Casimir bounds for spins 1/2 and 2 on a 16-site fragment of the simple cubic lattice

Sites 1, 5, 7, 8, 9, 10, 12, 16 have spin s = 1/2; sites 2, 3, 4, 6, 11, 13, 14, 15 have spin s = 2. H = Σ J Sᵢ·Sⱼ over 20 bonds:
J = 2 on 2–3, 2–5, 3–4, 3–6, 4–7, 5–6, 6–7, 10–11, 10–13, 11–12, 11–14, 12–15, 13–14, 14–15
J = −1 on 1–10, 7–8, 7–9, 7–16, 8–10, 9–10
Bound E₀, the lowest of its 1.0×10⁸ energies, by splitting H into solvable pieces.

Bounds are rounded outwards (lower ones down, upper ones up). Gaps, the slack and its shares come from the printed numbers.

If H is a sum of pieces, E₀ is at least the sum of their lowest eigenvalues. S(A) sums the spins on the sites A, so S(A)² = Σ s(s+1) + 2Σ Sᵢ·Sⱼ. Two such spins of sizes a and b, coupled to c (written a ⊗ b → c), have S(A)·S(B) = [c(c+1) − a(a+1) − b(b+1)]/2. Images are under the 4 symmetries generated by (8 9) and (1 16)(2 15)(3 14)(4 13)(5 12)(6 11)(7 10).

Minimizing each bond, E₀ ≥ −6×(1/2)×(1/2) − 6×2×2×(2 + 1) − 8×2×(1/2)×(2 + 1) = −97.5. That would need S₃·S(2,4,6) = −3×6 = −18, below its minimum −14.

A star is a site with some of its neighbours. A linear program shares the couplings among stars:
  2 S₃·S(2,4,6) ≥ −2×2×(6 + 1) = −28; likewise S₁₄·S(11,13,15)
  2 S₅·S(2,6) ≥ −2×(1/2)×(4 + 1) = −5; likewise S₁₂·S(11,15)
  2 S₇·S(4,6) ≥ −2×(1/2)×(4 + 1) = −5; likewise S₁₀·S(11,13)
  −S₁·S₁₀ ≥ −(1/2)×(1/2) = −0.25; likewise S₇·S₁₆
  −S₇·S₈ ≥ −(1/2)×(1/2) = −0.25; likewise S₇·S₉, S₈·S₁₀ and S₉·S₁₀
So E₀ ≥ −2×28 − 2×5 − 2×5 − 2×0.25 − 4×0.25 = −77.5. Bicliques such as S(2,6)·S(3,5) gain nothing.

Any state's mean energy bounds E₀ from above. A collinear state with 2, 4, 6, 11, 13, 15 down satisfies every bond and gives −6×8 − 8×2 − 6×0.25 = −65.5. In a coupled state Sᵢ acts as gᵢS(A) (projection theorem), with g = 1 at first. Joining A to B adds the energy K times the product S(A)·S(B), where K = Σ J gᵢgⱼ over the bonds between them:
  Align S(1,10,14) to 3: g = 1/6 for s = 1/2 and 2/3 for s = 2, inner bonds −1×0.25 = −0.25.
  Align S(2,6) to 4: g = 1/2.
  Align S(3,7,16) to 3: g = 1/6 for s = 1/2 and 2/3 for s = 2, inner bonds −1×0.25 = −0.25.
  Align S(8,9) to 1: g = 1/2.
  Align S(11,15) to 4: g = 1/2.
  S(11,15) with S₁₂, 4 ⊗ 1/2 → 7/2: product (15.75 − 20 − 0.75)/2 = −2.5, K = 2×2×(1/2) = 2, energy −5; g scales by (20 − 2.5)/15.75 = 10/9 and −1/9.
  S(11,12,15) with S₁₃, 7/2 ⊗ 2 → 11/2: product (35.75 − 15.75 − 6)/2 = 7, K = 0, energy 0; g scales by (15.75 + 7)/35.75 = 7/11 and 4/11.
  S(2,6) with S₅, 4 ⊗ 1/2 → 7/2: product (15.75 − 20 − 0.75)/2 = −2.5, K = 2×2×(1/2) = 2, energy −5; g scales by (20 − 2.5)/15.75 = 10/9 and −1/9.
  S(2,5,6) with S₄, 7/2 ⊗ 2 → 11/2: product (35.75 − 15.75 − 6)/2 = 7, K = 0, energy 0; g scales by (15.75 + 7)/35.75 = 7/11 and 4/11.
  S(2,4,5,6) with S(3,7,16), 11/2 ⊗ 3 → 5/2: product (8.75 − 35.75 − 12)/2 = −19.5, K = 2×2×(35/99)×(2/3) + 2×(4/11)×(2/3) + 2×(1/6)×(4/11) + 2×(1/6)×(35/99) = 5/3, energy −32.5; g scales by (35.75 − 19.5)/8.75 = 13/7 and −6/7.
  S(1,10,14) with S(11,12,13,15), 3 ⊗ 11/2 → 5/2: product (8.75 − 12 − 35.75)/2 = −19.5, K = 2×(1/6)×(35/99) + 2×(1/6)×(4/11) + 2×2×(35/99)×(2/3) + 2×(4/11)×(2/3) = 5/3, energy −32.5; g scales by (12 − 19.5)/8.75 = −6/7 and 13/7.
  S(1,10…15) with S(2…7,16), 5/2 ⊗ 5/2 → 5: product (30 − 8.75 − 8.75)/2 = 6.25, K = 0, energy 0; g scales by 1/2 and 1/2.
  S(1…7,10…16) with S(8,9), 5 ⊗ 1 → 4: product (20 − 30 − 2)/2 = −6, K = −4×1×(−1/14)×(1/2) = 1/7, energy −6/7.
So E₀ ≤ −2×0.25 − 2×5 − 2×32.5 − 6/7 = −1069/14, with S = 4.

method | certified E₀ | relative gap to −76.880
20 bonds | ≥ −97.500 | 27%
+ 76 stars | ≥ −77.500 | 0.81%
+ 5 bicliques | ≥ −77.500 | 0.81%
+ mixtures of S(A)², S(B)², S(A)·S(B) on pairs, ≤ 6 connected sites, stars or bicliques (1 s) | ≥ −77.500 | 0.81%
SDP, ⟨O†O⟩ ≥ 0 for O linear in the spins (57 moments, <0.1 s) | ≥ −110.442 | 44%
SDP, O quadratic (2618 moments, 10 s) | ≥ −76.900 | 0.026%
collinear | ≤ −65.500 | 15%
coupled | ≤ −76.357 | 0.68%
matrix-product state (80 multiplets kept, S = 4, 3 s) | ≤ −76.880 | 0

Uncertified ⟨Sᵢ·Sⱼ⟩, averaged over images, in the matrix-product state (coupled state in brackets): 0.24 (0.25) on 1–10, −4.66 (−4.60) on 2–3, −1.25 (−1.25) on 2–5, −4.65 (−4.73) on 3–4, −4.63 (−4.60) on 3–6, −1.24 (−1.18) on 4–7, −1.22 (−1.25) on 5–6, −1.22 (−1.15) on 6–7, 0.22 (0.21) on 7–8. The last split's slack, −76.88 + 77.5 = 0.62, divides among its pieces by how far their means in that state (from unrounded correlations) exceed their minima:
piece | mean | minimum | share with images
2 S₃·S(2,4,6) | −27.882 | −28 | 38%
2 S₇·S(4,6) | −4.926 | −5 | 24%
−S₇·S₈ | −0.219 | −0.25 | 20%
2 S₅·S(2,6) | −4.951 | −5 | 16%
−S₁·S₁₀ | −0.2431 | −0.25 | 2%